Conditions for an energy difference from 2-RDM bounds: 6 electrons in 6 orbitals of triplet oxyallyl with its C4–H7 and C4–H8 bonds stretched to 1.40 Å

Triplet oxyallyl (C₃H₄O, SMILES O=C([CH2])[CH2], with its heavy atoms numbered from the left), with its C4–H7 and C4–H8 bonds stretched from 1.07 to 1.40 Å. Bond lengths in Å: C2–C4 1.43. We keep 6 electrons in 6 localized ROHF/6-31G orbitals of the triplet, and freeze the other 24. Filled in the mean field: 1 = σ(C2–C4), 2 = σ(C4–H7). Half filled: 3 = p(O) − p(C3), 4 = p(O) − p(C4). Empty: 5 = σ*(C4–H7), 6 = σ*(C2–C4).

H = Σ h_pq E_pq + ½ Σ (pq|rs)(E_pq E_rs − δ_qr E_ps), where E_pq = a_p†a_q + b_p†b_q, and a and b annihilate up and down electrons. Our bounds are for this finite model, defined by these rounded integrals, with h_pq = h_qp, (pq|rs) = (qp|rs) = (rs|pq) and all others zero. Repulsion integrals under 4 were replaced by their mean field. All energies are in millihartree.
h11 = −3058, h22 = −2494, h33 = −1486, h44 = −2271, h55 = −1951, h66 = −1920, h12 = −136, h15 = −5, h16 = 162, h25 = −332, h26 = 59, h34 = 26, h56 = 24
(11|11) = 730, (11|22) = 376, (11|33) = 269, (11|44) = 464, (11|55) = 386, (11|66) = 659, (22|22) = 594, (22|33) = 171, (22|44) = 406, (22|55) = 573, (22|66) = 381, (33|33) = 473, (33|44) = 223, (33|55) = 172, (33|66) = 274, (44|44) = 478, (44|55) = 400, (44|66) = 452, (55|55) = 599, (55|66) = 389, (66|66) = 646
(12|12) = 14, (14|14) = 43, (15|15) = 20, (16|16) = 149, (24|24) = 34, (25|25) = 161, (26|26) = 19, (34|34) = 16, (45|45) = 20, (46|46) = 24, (56|56) = 20
(11|12) = 5, (11|15) = −22, (11|16) = 4, (11|25) = 106, (11|26) = −36, (11|34) = −8, (11|56) = −4, (22|12) = 21, (22|15) = 30, (22|16) = −75, (22|25) = 16, (22|26) = 7, (22|34) = −17, (33|12) = −5, (33|15) = −12, (33|16) = 37, (33|25) = 24, (33|26) = −11, (33|34) = −10, (44|12) = 17, (44|16) = −76, (44|25) = 105, (44|26) = −6, (44|34) = −10, (44|56) = 9, (55|12) = 14, (55|15) = 25, (55|16) = −81, (55|25) = −11, (55|26) = 7, (55|34) = −17, (66|15) = −19, (66|16) = 14, (66|25) = 109, (66|26) = −27, (66|34) = −6
(12|15) = 13, (12|16) = −16, (12|25) = 15, (12|26) = −10, (12|56) = −10, (14|24) = 21, (14|36) = 4, (14|45) = 12, (14|46) = −26, (15|16) = −8, (15|25) = −6, (15|26) = −8, (15|56) = −15, (16|25) = −38, (16|26) = −11, (16|34) = 15, (16|56) = −14, (23|24) = −4, (24|45) = 23, (24|46) = −12, (25|26) = −4, (25|34) = −9, (25|56) = 10, (26|56) = 16, (45|46) = −8

Let Δ be the energy of the lowest quartet with 7 electrons less that of the lowest triplet with 6, which is the energy of attaching an electron within these orbitals. The difference of two lower bounds only estimates Δ. A rigorous window takes each lower bound against the other state's upper bound, so its width is the sum of the two gaps. Which conditions narrow it? The variational 2-RDM (two-electron reduced density matrix) lower bound, or bootstrap, is a semidefinite program. Its unknowns are the one- and two-body moments (expectation values), and it minimizes ⟨H⟩ under conditions that the true state meets. The moments that it finds, the minimizer, need not be those of any state. They can be taken real, and averaged over spin rotations and the changes of orbitals' signs that leave H unchanged. For an open shell, averaging over rotations makes the program smaller but the bound weaker. We start with the sum rules ⟨N⟩ = 6, ⟨E_pq N⟩ = 6⟨E_pq⟩ and ⟨S²⟩ = 2 for the triplet, or ⟨N⟩ = 7, ⟨E_pq N⟩ = 7⟨E_pq⟩ and ⟨S²⟩ = 15/4 for the quartet, and with ⟨O†O⟩ ≥ 0 for every O that removes two electrons (the P condition), adds two (Q) or moves one (G). At each step we try further conditions, going on to larger ones, up to a limit, if none gains much. We shortlist them by their results, and from that list keep for both states the cheapest that narrows the window at least two thirds as much as the best. Where a cost differs between the states we give the larger.

For orbital 1, say, α1 = a1†a1, β1 = b1†b1, α1′ = 1 − α1, n1 = E11, m1 = 2 − n1, q1 = n1 − 1, S1 is its spin, and s1 projects on single occupation. Numbers are computed in floating point unless they are called proved. Proved bounds are rounded outwards. Unproved energies and gains can be off by 1 in their last digit, as we round them so that they add up. Working uses the printed numbers, an expectation value given without working uses the unrounded moments, and a 0 may be a small number rounded.

The upper bounds come from trial states. Their main configurations are given as the number of electrons in each orbital, with their weights rounded down.
With 6 electrons, the lowest triplet eigenvector is at −9350.257, with 221100 96.8%, 201120 1.9%, 211110 0.46%, 021102 0.44%, 121101 0.10%, 111111 0.08%.
With 7 electrons, the lowest quartet eigenvector is at −9001.486, with 221110 96.9%, 221101 1.5%, 121111 0.78%, 021112 0.39%, 121120 0.11%, 111121 0.07%.
They put Δ at 348.771.

Step 1. P, Q and G leave gaps of 5.360 and 8.525. So the difference of the two lower bounds has an error of −3.165, and the window on Δ has width 13.885.

We look at the triplet. We show a few of the moments, rounded, in units of 10⁻⁴. We mostly pick ones that differ a lot from the trial state's, or that a test below depends on.
moment | meaning | trial state | minimizer
m2n5 | holes in σ(C4–H7) times electrons in σ*(C4–H7) | 860 | 973
S2·S3 | spin correlation of σ(C4–H7) and orbital 3 | 9 | −52
S2·S4 | spin correlation of σ(C4–H7) and orbital 4 | −18 | 41
S3·S5 | spin correlation of orbital 3 and σ*(C4–H7) | 5 | 39
S4·S5 | spin correlation of orbital 4 and σ*(C4–H7) | −29 | 30
E52² | a pair from σ(C4–H7) to σ*(C4–H7) | −2785 | −2944
E61² | a pair from σ(C2–C4) to σ*(C2–C4) | −1348 | −1475
Against the trial state, the minimizer changes the terms of H that move no electrons by +4.58. Among the others, it saves most on moving a pair from σ(C4–H7) to σ*(C4–H7) (−2.56), then a pair from σ(C2–C4) to σ*(C2–C4) (−1.89), then an electron from σ(C2–C4) to σ*(C2–C4) (−1.79).

To find the numbered tests, we scan thousands of simple inequalities at the minimizer, and pick a few that it breaks, favouring short ones with a large estimated gain.

Erdahl's T2 condition is ⟨O†O + OO†⟩ ≥ 0 for any sum O of products of a creator followed by two annihilators. The three-body terms cancel.
(1) This tests the amplitude for moving an electron from σ(C4–H7) to σ*(C4–H7) with the T2 operators u = a4†a2a5, v = b4†a2b2 and w = b4†a5b5, writing (u,v) for ⟨u†v + vu†⟩.
(u,u) = ⟨α2α4′α5 + α2′α4α5′⟩ = ⟨α5 + α2′α4 − α2′α5 − α4α5⟩ = 248 + 117 − 242 − 139 = −16, which is already impossible
(v,v) = ⟨α2β2β4′ + α2′β2′β4⟩ = ⟨1 − α2′ − β2′ − β4 + α2′β2′ + α2′β4 + β2′β4⟩ = 10000 − 248 − 248 − 4999 + 243 + 144 + 117 = 5009
(w,w) = ⟨β4′α5β5 + β4α5′β5′⟩ = ⟨β4 − β4α5 − β4β5 + α5β5⟩ = 4999 − 119 − 139 + 237 = 4978
(u,v) = ⟨a5†b4†b2a4⟩ = −368
(u,w) = ⟨−a4†b5†b4a2⟩ = 368
(v,w) = ⟨a5†b5†b2a2⟩ = −1472
For O = 18u + v − w, (O,O) = 324(−16) + 5009 + 4978 + 36(−368) − 36(368) − 2(−1472) = −18749, which is impossible. The trial state gives 1233.

We look at the quartet.
moment | meaning | trial state | minimizer
q3 | excess electrons in orbital 3 | 0 | 266
q5 | excess electrons in σ*(C4–H7) | −131 | −457
s3 | orbital 3 singly occupied | 10000 | 9734
S1·S5 | spin correlation of σ(C2–C4) and σ*(C4–H7) | 18 | 69
E61² | a pair from σ(C2–C4) to σ*(C2–C4) | −1238 | −1909
Against the trial state, the minimizer changes the terms of H that move no electrons by +14.06. Among the others, it saves most on moving a pair from σ(C2–C4) to σ*(C2–C4) (−10.00), then a pair from σ(C4–H7) to σ*(C4–H7) (−3.48).

(2) The spin of σ*(C4–H7) can couple to σ(C2–C4) only while that holds one electron, and S1·S5 is −¾ in a singlet and ¼ in a triplet. So S1·S5 ≤ ¼ s1.
⟨¼ s1 − S1·S5⟩ = ¼(120) − 69 = −39, which is impossible. The trial state gives 7.3.

(3) X = α5 + β5 − α2′ takes integer values, so X(X − 1) ≥ 0.
⟨½X(X − 1)⟩ = ⟨α2′ − α2′α5 − α2′β5 + α5β5⟩ = 139 − 108 − 118 + 17 = −70, which is impossible. The trial state gives 18.1. Mixing in 70/88.1 ≈ 79% of the trial state would repair it, so alone it can close at most that much of the gap.

T1 is like T2, but for products of three annihilators. T2′ extends T2 by letting each of its two squares add its own single annihilators, on any of the same orbitals, to O. Braces limit O to some orbitals. Three sets in braces give the orbitals for each of O's three factors. Doublet or quartet limits O to that spin. We can ask that a few orbitals have a positive reduced density matrix, with only the electron numbers and spins that the other orbitals can complete. Its higher moments are new unknowns, shared with any other condition on those orbitals.
A condition's cost is its number of Lagrange multipliers: one for an equation or inequality, and r(r + 1)/2 for each spin block with r rows, which makes 2034 for P, Q and G. Its gain is the rise in the bound when we add it and solve again.
To search for good orbitals for a type of condition, we estimate the gains of many choices for one state, solve with up to three of the most promising, and list the best for that state. Other candidates may just take the orbitals of a numbered test. In all we solve with 17 conditions, and list 9.
condition | cost | triplet's gain | quartet's gain | error | width
(3) alone | 1 | 0.002 | 0.430 | −2.737 | 13.453
density matrix of {5,6} | 15 | 0.003 | 2.462 | −0.706 | 11.420
density matrix of {1,5} | 15 | 0.051 | 0.813 | −2.403 | 13.021
T1 on {1,3,6} | 37 | 0.002 | 1.429 | −1.738 | 12.454
quartet T2 on {1,4,6} | 45 | 0.523 | 0.000 | −3.688 | 13.362
T1 on {1}{3,4}{5,6} | 46 | 0.319 | 2.021 | −1.463 | 11.545
(1) for every choice of orbitals | 60 | 0.595 | 0.000 | −3.760 | 13.290
density matrix of {2,4,5} | 103 | 1.135 | 0.489 | −3.811 | 12.261
T2′ on {1,5}†{1}{1,5,6} | 146 | 0.076 | 1.277 | −1.964 | 12.532
We keep the density matrix of {5,6}, and the gaps become 5.357 and 6.063.

Step 2. The quartet has the larger gap.
moment | meaning | trial state | minimizer
m2 | holes in σ(C4–H7) | 21 | 147
q3 | excess electrons in orbital 3 | 0 | 104
m1n6 | holes in σ(C2–C4) times electrons in σ*(C2–C4) | 250 | 392
S1·S4 | spin correlation of σ(C2–C4) and orbital 4 | 22 | 62
E61² | a pair from σ(C2–C4) to σ*(C2–C4) | −1238 | −1581

The negative eigenvalues of the whole T1 matrix, over spin orbitals, add up to −571 in those units, with most weight on products of the orbitals 146 (17%), 156 (16%), 136 (15%) and 255 (9%). Those of T2 add up to −2013, led by 2†16 (6%), 6†46 (6%), 6†16 (5%) and 4†16 (5%).

(4) W = S1·S6 − 3 S1·S4 vanishes unless σ(C2–C4) has an unpaired electron. If only orbital 6 has one too, W ≥ −¾, and if only 4 has, W ≥ −¾. If both have, W is −½ in the quartet and ½ ± ½√13 in the doublets. So, rounding down, W ≥ −(11/8) s1.
⟨(11/8) s1 + S1·S6 − 3 S1·S4⟩ = (11/8)(117) + (−57) − 3(62) ≈ −82, which is impossible. The trial state gives 25.8.

(5) This tests the spins and occupations of σ(C2–C4), σ*(C4–H7) and σ*(C2–C4) with the T1 operators u = a1b5a6, v = b1a5a6 and w = a1a5b6.
(u,u) = ⟨α1β5α6 + α1′β5′α6′⟩ = ⟨α1′ − α1′β5 − α1′α6 + β5α6⟩ = 128 − 84 − 117 + 65 = −8, which is already impossible
(v,v) = ⟨β1α5α6 + β1′α5′α6′⟩ = ⟨β1′ − β1′α5 − β1′α6 + α5α6⟩ = 128 − 84 − 79 + 59 = 24
(w,w) = ⟨α1α5β6 + α1′α5′β6′⟩ = ⟨α1′ − α1′α5 − α1′β6 + α5β6⟩ = 128 − 49 − 79 + 65 = 65
(u,v) = ⟨−a1†b5†b1a5⟩ = 35
(u,w) = ⟨−a5†b6†b5a6⟩ = −6
(v,w) = ⟨−a1†b6†b1a6⟩ = −38
For O = 4u − 3v − w, (O,O) = 16(−8) + 9(24) + 65 − 24(35) − 8(−6) + 6(−38) = −867, which is impossible. The trial state gives 76.

We solve with 17 conditions, and list 8.
condition | cost | triplet's gain | quartet's gain | error | width
density matrix of {1,4} | 15 | 0.013 | 0.530 | −0.189 | 10.877
T1 on {1,5,6} | 37 | 0.168 | 0.542 | −0.332 | 10.710
quartet T2 on {1,5,6} | 45 | 0.124 | 0.079 | −0.751 | 11.217
T2′ on {1,4} | 81 | 0.013 | 0.200 | −0.519 | 11.207
density matrix of {1,4,6} | 103 | 0.770 | 1.328 | −0.148 | 9.322
T1 on {2,5}{4,6}{2,4,5} | 115 | 1.572 | 0.005 | −2.273 | 9.843
(5) for every choice of orbitals | 120 | 0.217 | 0.441 | −0.482 | 10.762
(4) for every choice of orbitals | 120 | 0.238 | 0.444 | −0.500 | 10.738
We keep the density matrix of {1,4,6}, and the gaps become 4.587 and 4.735.

Step 3. The quartet has the larger gap.
moment | meaning | trial state | minimizer
m2 | holes in σ(C4–H7) | 21 | 146
q3 | excess electrons in orbital 3 | 0 | 85
q4 | excess electrons in orbital 4 | 0 | 69
S1·S3 | spin correlation of σ(C2–C4) and orbital 3 | 16 | 42
E61² | a pair from σ(C2–C4) to σ*(C2–C4) | −1238 | −1466

(6) X = q3 + q4, the electrons in orbitals 3 and 4 less 2, takes integer values, so X² ≥ X.
⟨X⟩ = ⟨q3 + q4⟩ = 85 + 69 = 154
⟨X²⟩ = ⟨2 − s3 − s4 + 2 q3q4⟩ = 20000 − 9915 − 9930 + 2(−31) = 93
⟨½X(X − 1)⟩ = ½(93) − ½(154) = −30.5, which is impossible. The trial state gives 0.

(7) The spin of orbital 3 can couple to σ(C2–C4) only while that holds one electron. So S1·S3 ≤ ¼ s1.
⟨¼ s1 − S1·S3⟩ = ¼(116) − 42 = −13, which is impossible. The trial state gives 9. So alone it can close at most 13/22 ≈ 59% of the gap.

We solve with 24 conditions, and list 11. From a long list like this one we also drop some at random, but never the best of all for that state.
condition | cost | triplet's gain | quartet's gain | error | width
(7) alone | 1 | 0.001 | 0.127 | −0.022 | 9.194
density matrix of {3,4} | 15 | 0.000 | 0.142 | −0.006 | 9.180
(6) for every choice of orbitals | 15 | 0.000 | 0.142 | −0.006 | 9.180
(7) for every choice of orbitals | 30 | 0.101 | 0.466 | +0.217 | 8.755
T1 on {1,5,6} | 37 | 0.150 | 0.675 | +0.377 | 8.497
T1 on {1}{5,6}{3,5,6} | 42 | 0.110 | 1.236 | +0.978 | 7.976
quartet T2 on {1,5,6} | 45 | 0.024 | 0.030 | −0.142 | 9.268
T1 on {2,5}{2,5,6}{4,5,6} | 146 | 1.505 | 0.075 | −1.578 | 7.742
T1 on {1,2,5,6} | 220 | 1.764 | 1.870 | −0.042 | 5.688
density matrices of {1,2,5}, {1,3,6} and {1,5,6} | 309 | 0.884 | 3.036 | +2.004 | 5.402
T2′ on {1,2,3,5,6}†{1}{5,6} | 520 | 0.313 | 1.286 | +0.825 | 7.723
We keep T1 on {1,2,5,6}, and the gaps become 2.823 and 2.865.

Step 4. The quartet has the larger gap.
moment | meaning | trial state | minimizer
m2 | holes in σ(C4–H7) | 21 | 90
s5 | σ*(C4–H7) singly occupied | 9824 | 9715
S3·S6 | spin correlation of orbital 3 and σ*(C2–C4) | 30 | 75
S4·S5 | spin correlation of orbital 4 and σ*(C4–H7) | 2455 | 2442
E61² | a pair from σ(C2–C4) to σ*(C2–C4) | −1238 | −1369

(8) The spin of orbital 4 can couple to σ*(C4–H7) only while that holds one electron. So S4·S5 ≤ ¼ s5.
⟨¼ s5 − S4·S5⟩ = ¼(9715) − 2442 = −13.25, which is impossible. The trial state gives 0.7.

(9) This tests the spins and occupations of σ(C2–C4), orbital 3 and σ*(C2–C4) with the T2 operators u = a3†a1a6, v = b3†a1b6 and w = b3†b1a6.
(u,u) = ⟨α1α3′α6 + α1′α3α6′⟩ = ⟨α6 + α1′α3 − α1′α6 − α3α6⟩ = 196 + 45 − 95 − 123 = 23
(v,v) = ⟨α1β3′β6 + α1′β3β6′⟩ = ⟨β6 + α1′β3 − α1′β6 − β3β6⟩ = 196 + 70 − 60 − 123 = 83
(w,w) = ⟨β1β3′α6 + β1′β3α6′⟩ = ⟨α6 + β1′β3 − β1′α6 − β3α6⟩ = 196 + 45 − 60 − 73 = 108
(u,v) = ⟨a3†b6†b3a6⟩ = −50
(u,w) = ⟨a1†b3†b1a3⟩ = −26
(v,w) = ⟨−a1†b6†b1a6⟩ = −35
For O = 3u + 2v + w, (O,O) = 9(23) + 4(83) + 108 + 12(−50) + 6(−26) + 4(−35) = −249, which is impossible. The trial state gives 272.

We solve with 15 conditions, and list 8.
condition | cost | triplet's gain | quartet's gain | error | width
(8) alone | 1 | 0.019 | 0.168 | +0.107 | 5.501
T2 on {3}†{1}{6} | 4 | 0.003 | 0.188 | +0.143 | 5.497
(8) for every choice of orbitals | 30 | 0.130 | 0.392 | +0.220 | 5.166
T1 on {3}{1,6}{1,2,5} | 81 | 0.005 | 1.081 | +1.034 | 4.602
T2′ on {1,2} | 81 | 0.014 | 0.000 | −0.056 | 5.674
T1 on {2,4,5,6} | 220 | 1.002 | 0.135 | −0.909 | 4.551
T2′ on {1,5,6}†{3}{1,5,6} | 396 | 0.016 | 0.861 | +0.803 | 4.811
density matrix of {1,3,5,6} | 813 | 0.170 | 1.968 | +1.756 | 3.550
We keep the density matrix of {1,3,5,6}, and the gaps become 2.653 and 0.897. The window is narrower, but the two errors cancel less well than before.

Step 5. The triplet has the larger gap.
moment | meaning | trial state | minimizer
m2n5 | holes in σ(C4–H7) times electrons in σ*(C4–H7) | 860 | 947
S2·S4 | spin correlation of σ(C4–H7) and orbital 4 | −18 | 37
S4·S5 | spin correlation of orbital 4 and σ*(C4–H7) | −29 | 37
E32² | a pair from σ(C4–H7) to orbital 3 | 0 | −10
E52² | a pair from σ(C4–H7) to σ*(C4–H7) | −2785 | −2894

(10) This tests the amplitude for moving an electron from σ(C4–H7) to σ*(C4–H7) with the T1 operators u = a2b4a5, v = a2b2a4 and w = a4a5b5.
(u,u) = ⟨α2β4α5 + α2′β4′α5′⟩ = ⟨α2′ − α2′β4 − α2′α5 + β4α5⟩ = 248 − 142 − 237 + 110 = −21, which is already impossible
(v,v) = ⟨α2β2α4 + α2′β2′α4′⟩ = ⟨α4 + α2′β2′ − α2′α4 − β2′α4⟩ = 5001 + 233 − 117 − 142 = 4975
(w,w) = ⟨α4α5β5 + α4′α5′β5′⟩ = ⟨1 − α4 − α5 − β5 + α4α5 + α4β5 + α5β5⟩ = 10000 − 5001 − 244 − 244 + 134 + 110 + 233 = 4988
(u,v) = ⟨a5†b4†b2a4⟩ = −350
(u,w) = ⟨−a4†b5†b4a2⟩ = 350
(v,w) = ⟨a5†b5†b2a2⟩ = −1447
For O = 20u + v − w, (O,O) = 400(−21) + 4975 + 4988 + 40(−350) − 40(350) − 2(−1447) = −23543, which is impossible. The trial state gives 1322.

(11) An orbital that is empty or doubly occupied acts as a spin ½ (Anderson's pseudospin), which adding a pair flips. W = ¼[(n2 − 1)(n3 − 1) − (E23² + E32²)] is a product of the pseudospins of σ(C4–H7) and orbital 3. It is ¼ or −¾ if neither is singly occupied, and otherwise 0. So W ≤ ¼(1 − s3).
⟨¼(1 − s3) − W⟩ = ⟨¼ − ¼ q3 − ¼ s3 + ¼ m2q3 + ½ E32²⟩ = 2500 − ¼(8) − ¼(9987) + ¼(−1) + ½(−10) = −4, which is impossible. The trial state gives 0.1.

We solve with 16 conditions, and list 8.
condition | cost | triplet's gain | quartet's gain | error | width
T1 on {4}{2,5}{2,5} | 11 | 0.824 | 0.000 | +0.932 | 2.726
(11) for every choice of orbitals | 30 | 0.012 | 0.000 | +1.744 | 3.538
T1 on {2,4,5} | 37 | 0.824 | 0.000 | +0.932 | 2.726
(10) for every choice of orbitals | 60 | 0.725 | 0.000 | +1.031 | 2.825
T2′ on {2,4} | 81 | 0.031 | 0.000 | +1.725 | 3.519
T1 on {2,4,5,6} | 220 | 1.049 | 0.008 | +0.715 | 2.493
T1 on {1,3,4,6} | 220 | 0.075 | 0.020 | +1.701 | 3.455
T2′ on {2,5,6}†{4}{2,5,6} | 396 | 0.976 | 0.010 | +0.790 | 2.564
We keep T1 on {4}{2,5}{2,5}, and the gaps become 1.829 and 0.897.

Step 6. The triplet has the larger gap.
moment | meaning | trial state | minimizer
s4 | orbital 4 singly occupied | 10000 | 9978
S2·S3 | spin correlation of σ(C4–H7) and orbital 3 | 9 | 39
E52² | a pair from σ(C4–H7) to σ*(C4–H7) | −2785 | −2845
E61² | a pair from σ(C2–C4) to σ*(C2–C4) | −1348 | −1428
E42E23 | electrons from σ(C4–H7) to orbital 4 and from orbital 3 to σ(C4–H7) | 2 | 169

(12) This tests the amplitude for moving an electron from orbital 3 to orbital 4 with the T2′ operators u = b2†a2b3, v = b4†a3b3 and w = β2′a3.
(u,u) = ⟨α2β2′β3 + α2′β2β3′⟩ = ⟨α2′ − α2′β2′ − α2′β3 + β2′β3⟩ = 236 − 210 − 131 + 106 = 1
(v,v) = ⟨α3β3β4′ + α3′β3′β4⟩ = ⟨β4 + α3β3 − α3β4 − β3β4⟩ = 5000 + 3 − 1674 − 3327 = 2
(w,w) = ⟨β2′α3 + β2′α3′⟩ = ⟨β2′⟩ = 236
(u,v) = ⟨−a2†b4†b2a3⟩ = −52
(u,w) = ⟨a2†b3†b2a3⟩ = −26
(v,w) = ⟨−b4†b3β2′⟩ = −32
For O = 4u + 4v + w, (O,O) = 16(1) + 16(2) + 236 + 32(−52) + 8(−26) + 8(−32) = −1844, which is impossible. The trial state gives 573.

(13) This tests the amplitude for moving an electron from orbital 3 to orbital 4 with the T1 operators u = a2b3a5, v = b2a4a5 and w = b2a3a5.
(u,u) = ⟨α2β3α5 + α2′β3′α5′⟩ = ⟨α2′ − α2′β3 − α2′α5 + β3α5⟩ = 236 − 131 − 221 + 116 = 0
(v,v) = ⟨β2α4α5 + β2′α4′α5′⟩ = ⟨β2′ − β2′α4 − β2′α5 + α4α5⟩ = 236 − 115 − 223 + 109 = 7
(w,w) = ⟨β2α3α5 + β2′α3′α5′⟩ = ⟨β2′ − β2′α3 − β2′α5 + α3α5⟩ = 236 − 131 − 223 + 120 = 2
(u,v) = ⟨−a4†b2†b3a2⟩ = −52
(u,w) = ⟨−a2†b3†b2a3⟩ = 26
(v,w) = ⟨−a4†a3β2′ + a4†a3α5⟩ = −(−20) + 1 = 21
For O = 2u + 2v − w, (O,O) = 4(0) + 4(7) + 2 + 8(−52) − 4(26) − 4(21) = −574, which is impossible. The trial state gives 86.

We solve with 26 conditions, and list 11.
condition | cost | triplet's gain | quartet's gain | error | width
(13) alone | 1 | 0.096 | 0.000 | +0.836 | 2.630
T1 on {2}{5}{3,4} | 13 | 0.139 | 0.000 | +0.793 | 2.587
T2′ on {2,3} | 81 | 0.010 | 0.000 | +0.922 | 2.716
T2′ on {2,4}†{3}{2,3} | 81 | 0.124 | 0.000 | +0.808 | 2.602
T2′ on {1,2} | 81 | 0.000 | 0.000 | +0.932 | 2.726
density matrix of {2,3,4} | 103 | 0.212 | 0.016 | +0.736 | 2.498
(12) for every choice of orbitals | 120 | 0.099 | 0.000 | +0.833 | 2.627
T1 on {2,4,5}{1,2,4,6}{1,4,5,6} | 796 | 0.859 | 0.084 | +0.157 | 1.783
density matrix of {1,2,5,6} | 813 | 0.712 | 0.523 | +0.743 | 1.491
T1 on {1,2,4,5,6} | 875 | 0.868 | 0.086 | +0.150 | 1.772
quartet T2 on {1,2,4,5,6} | 1275 | 0.383 | 0.000 | +0.549 | 2.343
We keep T1 on {2,4,5}{1,2,4,6}{1,4,5,6}, and the gaps become 0.970 and 0.813.

For comparison, P, Q and G would leave 0.660 and 1.204 with all of T1 at a cost of 2695, or 0.045 and 0.811 with all of T2′ at a cost of 30201.

For the member of the multiplet with Sz = S, which S₊ annihilates, instead of the average over rotations, P, Q and G alone would cost 5772 and leave an energy gap of 1.074 for the triplet and 0.033 for the quartet.

For the conditions that we kept, the Lagrange multipliers write H as a constant plus terms with nonnegative expectation values (a sum-of-squares certificate, too long to print). Rounding them and the trial states, checking in exact arithmetic and rounding the result outwards proves −9351.228 ≤ E(triplet) ≤ −9350.257 and −9002.299 ≤ E(quartet) ≤ −9001.485.
So 347.958 ≤ Δ ≤ 349.743.